Weighted cluster bounds for the t–J model on the body-centred cubic lattice at n = 1/2

Spin-½ electrons move on an infinite three-dimensional lattice, and the operators c are projected so that no site is doubly occupied. The bond vectors, in the lattice basis, are (1,0,0), (0,1,0), (0,0,1), (1,1,1). Each site has eight bonds.

  H = Σ_bonds [−t T_ij + J(S_i·S_j − (1/4) n_i n_j)],

with T_ij = Σ_σ (c†_iσ c_jσ + h.c.), n_i = n_i↑ + n_i↓ and S_i the spin at i. Here t = 1 and J = 1.5. There are n = 1/2 electrons per site, and e is the ground-state energy per site. How well do clusters of 2 to 10 sites bound e from below?

Bounds are rounded outwards (lower ones down, upper ones up), and a tiny safety margin can shift even round values. Unless stated otherwise, gaps and percentages come from the printed numbers.

Single bonds. First write H as a sum of two-site operators h.
  4 per cell: h = −T_12 + 1.5 S_1·S_2 − 0.375 n_1 n_2. With N = 0 to 2 electrons the lowest levels are 0, −1 and −1.5.
A bond holds N = 1 on average, and that level lies on the levels' lower convex hull, so e ≥ 4 × [−1] = −4.0000.

Upper bounds come from trial states. Uncorrelated sites, filled at random, have energy −0.375. A Fermi sea with one fixed spin direction on each site in a tripled cell (a net spin of 0.05 per site, densities that differ by up to 0.15 on equivalent sites) gives e ≤ −1.2074. Separate rods holding 7/12 of the bonds, in matrix-product states of bond dimension 120, give e ≤ −1.4578. A gap is the distance from a lower bound to −1.4578, relative to the energy −0.375 + 1.4578 = 1.0828 gained over the uncorrelated sites.

Anderson's clusters. Averaging a ground state over the lattice's symmetries keeps its energy and gives equivalent terms equal means. So if a cluster operator h has the same total coefficient, for each type of term, as one cell of H − μ Σ n_i, then e − 0.5μ = ⟨h⟩, which is at least the lowest level λ of h over all sectors of particle number and Sᶻ. Each bound has its own best μ, and a cluster's means refer to a mixture of the lowest states of h with the right density. The table gives the lower bound on e when each total is shared equally, and when the shares are optimized. Sites are named by position, so 100 is the site at (1,0,0).
row | sites | shape | bonds | largest sector | equal weights | optimized | gap | seconds
(a) | 000 001 011 | path | 2 | 6 | −3.7650 | −3.6762 | 205% | <0.1
(b) | 000 001 011 111 | 4-ring | 4 | 12 | −3.6762 | −3.6762 | 205% | <0.1
(c) | 000 001 010 111 | star | 3 | 12 | −3.8481 | −3.6667 | 204% | <0.1
(d) | 000 001 010 011 111 | three 4-rings | 6 | 30 | −3.2034 | −3.1703 | 158% | <0.1
(e) | 000 001 011 101 112 | star | 4 | 30 | −3.3848 | −3.1871 | 160% | <0.1
(f) | 000 001 011 101 111 112 | six 4-rings | 8 | 90 | −2.9193 | −2.8391 | 128% | 0.1
(g) | 000 011 101 110 111 222 | star | 5 | 90 | −3.1058 | −2.8665 | 130% | 0.1
(h) | 000 001 010 011 101 111 112 | eight 4-rings | 10 | 210 | −2.7879 | −2.7372 | 118% | 0.3
(i) | 000 011 101 111 121 211 222 | star | 6 | 210 | −2.9167 | −2.6389 | 109% | 0.3
(j) | 000 001 010 011 100 101 110 111 | twelve 4-rings | 13 | 560 | −2.6476 | −2.5833 | 104% | 0.6
(k) | 000 011 101 110 111 112 121 211 | star | 7 | 560 | −2.7789 | −2.4762 | 94% | 1
(l) | 000 001 002 011 012 101 102 111 112 | 15 4-rings | 15 | 1680 | −2.6000 | −2.4897 | 95% | 3
(m) | 000 011 101 110 111 112 121 211 222 | star | 8 | 1680 | −2.6731 | −2.3542 | 83% | 3
(n) | 000 001 002 011 012 101 102 111 112 113 | 18 4-rings | 17 | 4200 | −2.5781 | −2.4395 | 91% | 5
(o) | 000 001 011 101 110 111 112 121 211 222 | six 4-rings, four dangling sites | 12 | 4200 | −2.6972 | −2.3518 | 83% | 5
With equal weights (c), (m) and (o) each lose to some smaller cluster. Optimized, (k) with 8 sites beats every equal-weight row. At equal size, optimized (c) beats (b), (i) beats (h), (k) beats (j), (m) beats (l) and (o) beats (n) despite having fewer bonds.

Number the sites as listed, from 1. Row (a) has bonds 12 23. Its optimized weights, at μ = −6, round to
  h = −4(T_12 + T_23)/2 + 6(S_1·S_2 + S_2·S_3)/2 − 1.5(n_1 n_2 + n_2 n_3)/2 + 3(n_1 + n_3)/2 + 3 n_2.
With 0, 1, 2, … electrons the lowest levels are about 0.00, −0.676, −0.676, 1.50. The proved minimum gives e ≥ −0.6762 − 6 × 0.5 = −3.6762.

Row (d) has bonds 12 13 15 24 34 45. Its optimized weights, at μ = −1.66, round to
  h = −4(T_12 + T_13 + T_15 + T_24 + T_34 + T_45)/6 + 6(S_1·S_2 + S_1·S_3 + S_1·S_5 + S_2·S_4 + S_3·S_4 + S_4·S_5)/6 − 1.5(n_1 n_2 + n_1 n_3 + n_1 n_5 + n_2 n_4 + n_3 n_4 + n_4 n_5)/6 + 1.34(n_1 + n_4)/2 + 0.32(n_2 + n_3 + n_5)/3.
The levels are about 0.00, −1.27, −2.340, −2.12, −2.22, −2.340. The proved minimum gives e ≥ −2.3403 − 1.66 × 0.5 = −3.1703.

Row (f) has bonds 12 15 23 24 26 35 45 56. Its optimized weights, at μ = −1.82, round to
  h = −4(T_12 + T_15 + T_23 + T_24 + T_26 + T_35 + T_45 + T_56)/8 + 6(S_1·S_2 + S_1·S_5 + S_2·S_3 + S_2·S_4 + S_2·S_6 + S_3·S_5 + S_4·S_5 + S_5·S_6)/8 − 1.5(n_1 n_2 + n_1 n_5 + n_2 n_3 + n_2 n_4 + n_2 n_6 + n_3 n_5 + n_4 n_5 + n_5 n_6)/8 + 0.04(n_1 + n_3 + n_4 + n_6)/4 + 1.78(n_2 + n_5)/2.
The levels are about 0.00, −1.03, −1.929, −1.86, −1.81, −1.82, −1.930. The proved minimum gives e ≥ −1.9301 − 1.82 × 0.5 = −2.8401. A separate certificate, not shown, has less rounded coefficients, and its own minimum over all particle numbers gives −2.8391.

Row (m) has bonds 15 25 35 45 56 57 58 59. In its certificate, at μ = −2.04, h is the sum over rows of the coefficient times the average of the operators.
operators | equal share | mean at equal shares (uncertified) | optimized coefficient, rounded
T_ij, total −4:
  T_15 | 1/8 | 0.29 | −0.5
  T_25, T_35, T_45, T_56, T_57, T_58, T_59 | 7/8 | 0.29 | −3.5
S_i·S_j, total 6:
  S_1·S_5 | 1/8 | −0.15 | 0.75
  S_2·S_5, S_3·S_5, S_4·S_5, S_5·S_6, S_5·S_7, S_5·S_8, S_5·S_9 | 7/8 | −0.15 | 5.25
n_i n_j, total −1.5:
  n_1 n_5 | 1/8 | 0.41 | −0.19
  n_2 n_5, n_3 n_5, n_4 n_5, n_5 n_6, n_5 n_7, n_5 n_8, n_5 n_9 | 7/8 | 0.41 | −1.31
n_i, total 2.04:
  n_1 | 1/9 | 0.47 | 0
  n_2, n_3, n_4, n_6, n_7, n_8, n_9 | 7/9 | 0.47 | 0
  n_5 | 1/9 | 0.74 | 2.04
The levels are about 0.00, −0.72, −1.334, −1.335, −1.335, −1.335, −1.335, −1.335, −1.335, −1.335. The proved minimum gives e ≥ −1.3351 − 2.04 × 0.5 = −2.3551. A separate certificate with less rounded coefficients gives −2.3542. Equal weights let ⟨n_5⟩ exceed ⟨n_2⟩ by 0.27, and the optimum brings both to about 0.50.

Reweighting (m) gains 0.3189, or 26% of its gap at equal weights. By the unrounded bounds of separate runs, reweighting only n_i gives over 99% of that gain, only T_ij gives under 1%, only S_i·S_j gives under 1% and only n_i n_j gives under 1%. Reweighting all but n_i gives under 1%, all but T_ij gives over 99%, all but S_i·S_j gives over 99% and all but n_i n_j gives over 99%.

The gap 0.8964 of (m) splits among the terms of H by the difference of their uncertified means:
term | coefficient per site | mean in the bound | in the best trial state | part of the gap
T_ij | −4 | 0.3333 | 0.2227 | 0.442
S_i·S_j | 6 | −0.0954 | −0.0354 | 0.360
n_i n_j | −1.5 | 0.2990 | 0.2366 | 0.094

Result: −2.3518 ≤ e ≤ −1.4578, a gap of 83%. The lower bound comes from row (o), by a separate certificate that is not shown. The best mean-field energy found, −1.2074, is too high by 0.2504 to 1.1444.